Entropy of a three-state model with anisotropic exclusions on the square lattice

Each site of the infinite square lattice is in one of the states a, b, c. Neighbours along x may not form the pair bc, and neighbours along y may not form the pairs aa, ac or bb, in either order. All allowed configurations have weight 1. Bound κ = lim Z^(1/N), where Z sums these weights on a rectangle of N sites with free boundaries. The entropy per site is ln κ.

Bounds are rounded outwards (lower ones down, upper ones up), and the gaps between them come from the printed numbers.

Let λₙ and μₙ be the growth factors of Z per row on an open strip and on a cylinder, with rows of n sites along x. Building Z column by column instead uses a matrix S that is symmetric, because the weights are mirror symmetric. Rayleigh's principle for S, with half of a strip as trial vector, gives κ^(n−m) ≥ λₙ/λₘ for odd m < n, and tr Sⁿ gives κⁿ ≤ μₙ for even n (Calkin–Wilf).

Each growth factor is the top eigenvalue of a transfer matrix T. Rows equivalent under spatial symmetry form one class, as do those joined by a slash, which continue alike. Entry (i, j) sums the weights of all rows of class j that can follow one of class i. Rows that are forbidden, or that nothing can follow, are left out.

Strip of 1, on a, b, c: T = [0 1 0; 1 0 1; 0 1 1] has the characteristic factor x³ − x² − 2x + 1, so λ₁ ≈ 1.8019.
Strip of 2, on aa/ac, ab, bb, cc: T = [0 0 1 0; 0 1 0 0; 3 0 0 1; 0 0 1 1] has the characteristic factor x³ − x² − 4x + 3, so λ₂ ≈ 2.1987. Closing it changes nothing, so μ₂ = λ₂.
Strip of 3, on aaa/aac/aca/acc/cac, aab/bac, aba, abb, bab, bbb, ccc: T = [0 0 0 0 0 1 0; 0 0 0 1 0 0 0; 0 0 0 0 1 0 0; 0 2 0 0 0 0 0; 0 0 1 0 0 0 0; 7 0 0 0 0 0 1; 0 0 0 0 0 1 1] has the characteristic factor x³ − x² − 8x + 7, so λ₃ ≈ 2.9191.
Cylinder of 3, on aaa/aac/acc, aab, abb, bbb, ccc: T = [0 0 0 1 0; 0 0 1 0 0; 0 1 0 0 0; 7 0 0 0 1; 0 0 0 1 1] has the characteristic factor x³ − x² − 8x + 7, so μ₃ ≈ 2.9191.
Strip of 4, on aaaa/aaac/aaca/aacc/acac/acca/accc/caac/cacc, aaab/acab/baac/bacc, aaba/abac, aabb/bbac, abab, abba, abbb, baab, babb, bbbb, cccc: T = [0 0 0 0 0 0 0 0 0 1 0; 0 0 0 0 0 0 1 0 0 0 0; 0 0 0 0 0 0 0 0 1 0 0; 0 0 0 2 0 0 0 0 0 0 0; 0 0 0 0 1 0 0 0 0 0 0; 0 0 0 0 0 0 0 1 0 0 0; 0 4 0 0 0 0 0 0 0 0 0; 0 0 0 0 0 1 0 0 0 0 0; 0 0 2 0 0 0 0 0 0 0 0; 15 0 0 0 0 0 0 0 0 0 1; 0 0 0 0 0 0 0 0 0 1 1] has the characteristic factor x³ − x² − 16x + 15, so λ₄ ≈ 4.0409.
Cylinder of 4, on aaaa/aaac/aacc/acac/accc, aaab/abac, aabb, abab, abbb, bbbb, cccc: T = [0 0 0 0 0 1 0; 0 0 0 0 1 0 0; 0 0 1 0 0 0 0; 0 0 0 1 0 0 0; 0 2 0 0 0 0 0; 15 0 0 0 0 0 1; 0 0 0 0 0 1 1] has the characteristic factor x³ − x² − 16x + 15, so μ₄ ≈ 4.0409.

Each eigenvalue lies between a Rayleigh quotient and the largest ratio (Tv)ᵢ/vᵢ of a positive vector (Collatz–Wielandt), and what follows uses those enclosures unrounded, or the exact values. The table takes the best m, and gives the least gap so far in ln κ over the entropy, Δ ≈ 0.347 per site.
n | m | κ ≥ | κ ≤ | gap/Δ | time
2 | 1 | 1.2201 | 1.4828 | 56% | <0.01 s
3 | 1 | 1.2727 | – | 44% | <0.01 s
4 | 3 | 1.3843 | 1.4179 | 6.9% | <0.01 s
5 | 3 | 1.3943 | – | 4.8% | <0.01 s
6 | 5 | 1.4110 | 1.4145 | 0.71% | 0.01 s
7 | 5 | 1.4121 | – | 0.49% | <0.01 s
8 | 7 | 1.41386 | 1.41424 | 0.077% | 0.08 s
9 | 7 | 1.41397 | – | 0.055% | 0.06 s
10 | 9 | 1.414171 | 1.414216 | 0.0092% | 1 s
11 | 9 | 1.414185 | – | 0.0063% | 1 s
12 | 11 | 1.41420850 | 1.41421380 | 0.0011% | 13 s

The trial vector may also weight the states a, b, c along each side of the strip: (1, 30, 1) lifts √(λ₃/λ₁) from 1.2727 to 1.4105, and (1, 30, 0) lifts λ₄/λ₃ from 1.38430079 to 1.41421356. Strips and cylinders with rows along y give 1.4126 ≤ κ ≤ 1.4150 up to n = 8.

Altogether 1.41421356 ≤ κ ≤ 1.41421380, so 0.34657358 ≤ ln κ ≤ 0.34657376. With activities exp(∓0.005) for state a, μ₁₂ gives κ ≤ 1.41244935 and κ ≤ 1.41598487. By convexity, with κ ≥ 1.41421356, its share ρ of the sites obeys 0.24965 ≤ ρ ≤ 0.25035.